Moment hierarchy for the spin-1/2 Heisenberg model on the stacked anisotropic triangular lattice, J = (1, 0.5, 0.4)

Spins 1/2 sit on the infinite stacked anisotropic triangular lattice (identical layers directly above each other). Its 3D cell has one site (A), and A(0,1,0) is A shifted by (0,1,0) cells. Each cell's four bonds form three symmetry classes:
class 1, J₁ = 1: A–A(0,1,0), A–A(1,−1,0) (in a layer, making sheets)
class 2, J₂ = 0.5: A–A(1,0,0) (in a layer, making chains)
class 3, J₃ = 0.4: A–A(0,0,1) (between layers, making chains)
H = Σ J Sᵢ·Sⱼ counts each bond once, with ħ = 1. Bound the ground-state energy per site, e.

Bounds and proved ranges are rounded outwards (lower ends down, upper ends up), and a tiny safety margin can shift even round values. Gaps and percentages come from the printed numbers.

Let c₁, c₂, c₃ be the means of ⟨S·S⟩ over each class. Then e = 2c₁ + 0.5 c₂ + 0.4 c₃. Squares give a first bound. Their four-spin terms cancel by S×S = iS, and an unbonded pair is given its extreme S·S.
Let S be A's spin, and L₁ the sum over A(0,1,0), A(0,−1,0), A(1,−1,0), A(−1,1,0), L₂ the sum over A(1,0,0), A(−1,0,0) and L₃ the sum over A(0,0,1), A(0,0,−1). For U = −3.09 S − 0.5 L₁ − 0.14 L₂ − 0.19 L₃ + iS×(L₁ + 0.28 L₂ + 0.38 L₃) and V = 1.55 + S·(L₁ + 0.28 L₂ + 0.38 L₃),
  0 ≤ U†·U + V² = 9.563575 + 10.37 S·L₁ + 3.3068 S·L₂ + 4.4118 S·L₃ + L₁² + 0.56 L₁·L₂ + 0.76 L₁·L₃ + 0.0784 L₂² + 0.2128 L₂·L₃ + 0.1444 L₃².
On average S·L₁ = 4c₁, S·L₂ = 2c₂, S·L₃ = 2c₃, L₁² ≤ 5 + 4c₂, L₁·L₂ ≤ 1 + 4c₁, L₁·L₃ ≤ 2, L₂² ≤ 2, L₂·L₃ ≤ 1 and L₃² ≤ 2, so 43.72 c₁ + 10.6136 c₂ + 8.8236 c₃ ≥ −17.301975.
Multiplying by 0.04575 gives e ≥ −0.79157 + R, with the remainder R = −0.00019 c₁ + 0.01443 c₂ − 0.00368 c₃ (rounded away from zero). Since c₁ ≤ 1/4, c₂ ≥ −3/4 and c₃ ≤ 1/4, R ≥ −0.01179. So e ≥ −0.8034.

Any state bounds e from above. These repeat a unit along the given cell vectors, perhaps with commuting or disjoint gates on top, so that interval arithmetic can evaluate them on the infinite lattice.
optimized unit | repeated by | e ≤
two unentangled spins | (1,0,0) (0,1,1) (0,1,−1) | −0.475 + 10⁻⁶
two spins with 8 commuting gates exp(−iθSᶻSᶻ), one a bond, in local axes | (1,0,0) (0,1,1) (0,1,−1) | −0.6147
one 14-site cluster | (3,−1,−1) (1,0,2) (0,2,0) | −0.5831
one 16-site cluster joined by four 4-site gates | (3,−2,0) (1,2,0) (0,0,2) | −0.6216

The matrix ⟨P†Q⟩ over any list of operators is positive semidefinite in every state. A ground state averaged over symmetries keeps its energy, so entries can be equated under translations and 8 point operations, and many vanish or coincide by spin symmetries and time reversal. Optimizing over the remaining entries, or moments, is a semidefinite program, whose dual certificate is verified in interval arithmetic. The list is centred on A, with 1 included, and reach is the sum of an operator's sites' distances from the centre, in bonds. For example, with A, A(0,1,0), A(1,0,0) as sites 0 to 2, the matrix's real part, summed over components, includes
P \ Q | S₀ | S₁ | S₂ | iS₀×S₁ | iS₀×S₂
S₀ | 3/4 | c₁ | c₂ | −c₁ | −c₂
S₁ | c₁ | 3/4 | c₁ | c₁ | 0
S₂ | c₂ | c₁ | 3/4 | 0 | c₂
iS₀×S₁ | −c₁ | c₁ | 0 | 3/8 − (1/2)c₁ | (1/2)c₁
iS₀×S₂ | −c₂ | 0 | c₂ | (1/2)c₁ | 3/8 − (1/2)c₂

rung | operators added (how many) | moments | e ≥ | relative gap to −0.6216 | uncertified c₁, c₂, c₃ | seconds
1 | Sᵢ to reach 1 (9) | 10 | −1.4251 | 129% | −0.75, 0.75, −0.75 | <0.1
2 | Sᵢ to reach 2 (35) | 41 | −1.4251 | 129% | −0.75, 0.75, −0.75 | <0.1
3 | Sᵢ·Sⱼ on bonds to reach 3 (58) | 160 | −0.8950 | 44% | −0.36, −0.005, −0.43 | <0.1
4 | Sᵢ×Sⱼ on bonds to reach 4 (82) | 500 | −0.6898 | 11% | −0.33, 0.12, −0.24 | 0.4
5 | rank-2 SᵢSⱼ on bonds to reach 3 (58) | 500 | −0.6898 | 11% | −0.33, 0.12, −0.24 | 0.6
6 | products of spins two steps apart to reach 2 (144) | 1334 | −0.6751 | 8.6% | −0.33, 0.13, −0.22 | 3
7 | three-spin products to reach 2 (112) | 1334 | −0.6698 | 7.8% | −0.33, 0.16, −0.22 | 4
8 | Sᵢ to reach 3 (91); Sᵢ·Sⱼ on bonds to reach 4 (82); rank-2 SᵢSⱼ on bonds to reach 4 (82); products of spins two steps apart to reach 3 (288); three-spin products to reach 3 (312) | 3878 | −0.6619 | 6.5% | −0.33, 0.17, −0.22 | 43
Rank 2 is the symmetric traceless part of the tensor product, and pairs two steps apart get all three products. Three-spin products live on connected triples, as Sᵢ(Sⱼ·Sₖ) and Sᵢ·(Sⱼ×Sₖ). The levels of a four-arm star require 2c₁ + 2c₃ ≥ −1.5, but rungs 1, 2 and 3 have −3.00, −3.00 and −1.58. Rung 4 has −1.14.

Starting from rung 7's −0.6698, each group of operators is either dropped or extended by one shell, and the extensions' gains were used to choose rung 8:
operators | e ≥ if dropped | next reach (how many) | moments | e ≥ if extended
Sᵢ | −0.6848 | 3 (91) | 1748 | −0.6662
Sᵢ·Sⱼ on bonds | −0.6702 | 4 (82) | 1473 | −0.6698
Sᵢ×Sⱼ on bonds | −0.6834 | 5 (198) | 2622 | −0.6652
rank-2 SᵢSⱼ on bonds | −0.6698 | 4 (82) | 1473 | −0.6698
products of spins two steps apart | −0.6793 | 3 (288) | 2265 | −0.6682
three-spin products | −0.6751 | 3 (312) | 1861 | −0.6655
Dropping Sᵢ costs most, 0.015 or 31% of that rung's gap. Of the extensions that were run, that of Sᵢ×Sⱼ on bonds gains most, 0.0046 or 9.5% of that rung's gap. Adding Sᵢ·Sⱼ on bonds gained 0.5301 at first, but only 0.0004 of that is lost by dropping them now.

Rung 8 raises the −0.8034 worked out above to −0.6619, with a separate certificate that isn't printed. So −0.6619 ≤ e ≤ −0.6216, which is 0.1466 to 0.1869 below the unentangled state's −0.475. Diagonalizing 16 sites with periods (2,−2,−1) (1,2,−1) (1,0,2) gives an uncertified −0.5982, which the upper bound rules out for the infinite lattice. Minimizing and maximizing a mean under rung 7 and e ≤ −0.6216 bounds it too.
symmetry-averaged mean | rung 8, uncertified | best trial state | proved range
c₁ | −0.329 | −0.322 | −0.351 to −0.230
c₂ | 0.169 | 0.203 | −0.098 to 0.245
c₃ | −0.223 | −0.197 | −0.358 to −0.031
S·S on A–A(1,0,1) (2 steps) | −0.149 | not run | −0.281 to 0.112
S·S on A–A(0,1,1) (2 steps) | 0.175 | not run | −0.002 to 0.240
S·S on A–A(1,1,1) (3 steps) | 0.137 | not run | ≥ −0.262
S·S on A–A(1,−2,1) (3 steps) | −0.186 | not run | not run
S·S on A–A(1,1,2) (4 steps) | −0.151 | not run | not run

At other values of J₂, rung 7 and a state with commuting gates, its repeating unit and angles chosen afresh for each row, give these bounds, beside the rung's uncertified means:
J₂ | e ≥ | e ≤ | relative gap | c₁ | c₂ | c₃ | S·S on A–A(1,0,1)
−0.1 | −0.7918 | −0.7465 | 6.1% | −0.34 | 0.22 | −0.23 | −0.20
0.1 | −0.7485 | −0.7021 | 6.6% | −0.34 | 0.21 | −0.23 | −0.20
0.3 | −0.7071 | −0.6581 | 7.4% | −0.34 | 0.20 | −0.23 | −0.19
0.7 | −0.6520 | −0.5720 | 14% | −0.29 | 0.03 | −0.24 | −0.02
0.9 | −0.6609 | −0.5283 | 25% | −0.23 | −0.12 | −0.25 | 0.07
1.3 | −0.7579 | −0.6218 | 22% | −0.12 | −0.33 | −0.22 | 0.15